Is there a bond in the 15rπ state of LiH³⁺?

An electron in ℝ³ has H = −½Δ − 3/r_A − 1/r_B in atomic units, with A and B fixed R apart. In ξ = (r_A+r_B)/R and η = (r_B−r_A)/R, the level that becomes 15r in the united atom, 15rπ, has axial angular momentum m = 1, one node in ξ and 12 nodes in η. With its energy E(R), does W = E + 3/R have a well, or dip under its limit at infinite R?

Bounds are rounded outwards (lower ones down, upper ones up), with the well's depth rounded down and distances after "good to" up. The percentage comes from the printed numbers.

The levels 3pπ, 4dπ, … differ only in η nodes and never cross. At large R the first 12 go to A's n = 3 to 12 and B's n = 3 to 4, so 15rπ ends at −9/338 on A, with n = 13 and parabolic numbers n₁ = 1, n₂ = 10. There W ≈ −0.02663 + 2/R − 117/(2R²) − 8957/(3R³) (uncertified), which repels at long range through the charges 1 and 2 of the fragments.

With E = −2p²/R², 2r_Ar_B(H−E) is the sum of X = −∂(ξ²−1)∂ + 1/(ξ²−1) + p²(ξ²−1) − 4Rξ on ξ > 1 and Y = −∂(1−η²)∂ + 1/(1−η²) + p²(1−η²) − 2Rη on |η| < 1. X's second eigenvalue α and Y's 13th β grow with p and cancel at the level, so 15rπ lies above a trial energy exactly when α + β > 0 there. On Laguerre and Legendre series, X and Y are diagonal plus a sum of squares. Dropping the squares beyond a cut gives exact floors under α and β, and zeroing the coefficients beyond it gives ceilings.
An uncertified scan of the curve suggests three distances, and their energies the trial value W = −0.0208, where p² = 1.5R + 0.0104R²:
R = 100, p² ≈ 254.00: α ≥ −322 and β ≥ 340, so α + β ≥ 18.
R = 150, p² ≈ 459.00: α ≤ −483.3 and β ≤ 481.3, so α + β ≤ −2.
R = 200, p² ≈ 716.00: α ≥ −644.1 and β ≥ 646.1, so α + β ≥ 2.
So W is under −0.0208 at 150 but above it at 100 and 200, and has a minimum between. Shorter cuts at N Laguerre and L Legendre terms show how many that takes:
N | L | W(100) ≥ | W(150) ≤ | W(200) ≥ | well? | time
3 | 20 | −0.02849 | −0.01732 | −0.08555 | undecided | 20 ms
3 | 23 | −0.02379 | −0.01878 | −0.05564 | undecided | 20 ms
4 | 26 | −0.01801 | −0.02029 | −0.03529 | undecided | 20 ms
4 | 29 | −0.01799 | −0.02092 | −0.02921 | undecided | 20 ms
4 | 32 | −0.01799 | −0.02100 | −0.02073 | yes | 20 ms
5 | 32 | −0.01707 | −0.02100 | −0.02059 | yes | 20 ms

Closer triples narrow it. W(150) is at least 0.00031 under W(140) and 1.9×10⁻⁵ under W(160). W(154) is at least 1.2×10⁻⁵ under W(152) and 2.0×10⁻⁵ under W(156). W(153.6) is at least 5.7×10⁻⁸ under W(153.4) and 3.7×10⁻⁷ under W(153.8). So a minimum lies within 0.2 of 153.6, where W ≤ −0.021074.

Here are more enclosures along 15rπ. The kinetic energy T, and W's slope, which the virial theorem gives as −(W+T)/R from unrounded values, are uncertified.
R | E | W + 9/338 | T | slope
92 | [−0.04747, −0.04746] | [0.01176, 0.01178] | 0.0447 | −0.00032
120 | [−0.04481, −0.04480] | [0.00681, 0.00683] | 0.0286 | −7.3×10⁻⁵
150 | [−0.04102, −0.04101] | [0.00560, 0.00562] | 0.0253 | −2.9×10⁻⁵
190 | [−0.03645, −0.03644] | [0.00596, 0.00598] | 0.0191 | 8.0×10⁻⁶
250 | [−0.03236, −0.03235] | [0.00626, 0.00628] | 0.0196 | 3.0×10⁻⁶
274 | [−0.03125, −0.03124] | [0.00632, 0.00634] | 0.0254 | −1.9×10⁻⁵
380 | [−0.02973, −0.02972] | [0.00479, 0.00481] | 0.0261 | −1.1×10⁻⁵

To cover the gaps between these points, note that the product RE falls as R grows, with slope −T. So a floor under E at R keeps W ≥ −0.0217 inwards as far as (RE + 3)/(−0.0217):
E(274) ≥ −0.0313 gives RW ≥ −5.5762, good to 257.
E(257) ≥ −0.0321 gives RW ≥ −5.2497, good to 242.
E(242) ≥ −0.0328 gives RW ≥ −4.9376, good to 228.
E(228) ≥ −0.0336 gives RW ≥ −4.6608, good to 215.
E(215) ≥ −0.0345 gives RW ≥ −4.4175, good to 204.
E(204) ≥ −0.0353 gives RW ≥ −4.2012, good to 194.
E(194) ≥ −0.0361 gives RW ≥ −4.0034, good to 184.5.
E(184.5) ≥ −0.037 gives RW ≥ −3.8265, good to 176.4.
E(176.4) ≥ −0.03779 gives RW ≥ −3.666156, good to 169.
E(169) ≥ −0.03862 gives RW ≥ −3.52678, good to 162.6.
In all, 22 steps reach 0, the shortest 4.3 long at R = 152. W ≥ −0.0212 takes 44 steps (1.3 s). W ≥ −0.021095 takes 80 steps (2.0 s).

So the least W for R ≤ 274 is in [−0.021095, −0.021074], a gap of 2.7% of the depth 0.000776 that comes next. Leaving the well outwards costs at least 0.000776 hartree, as W(274) ≥ −0.020298. Its bottom is at least 0.0055 above −9/338, so this well is only metastable.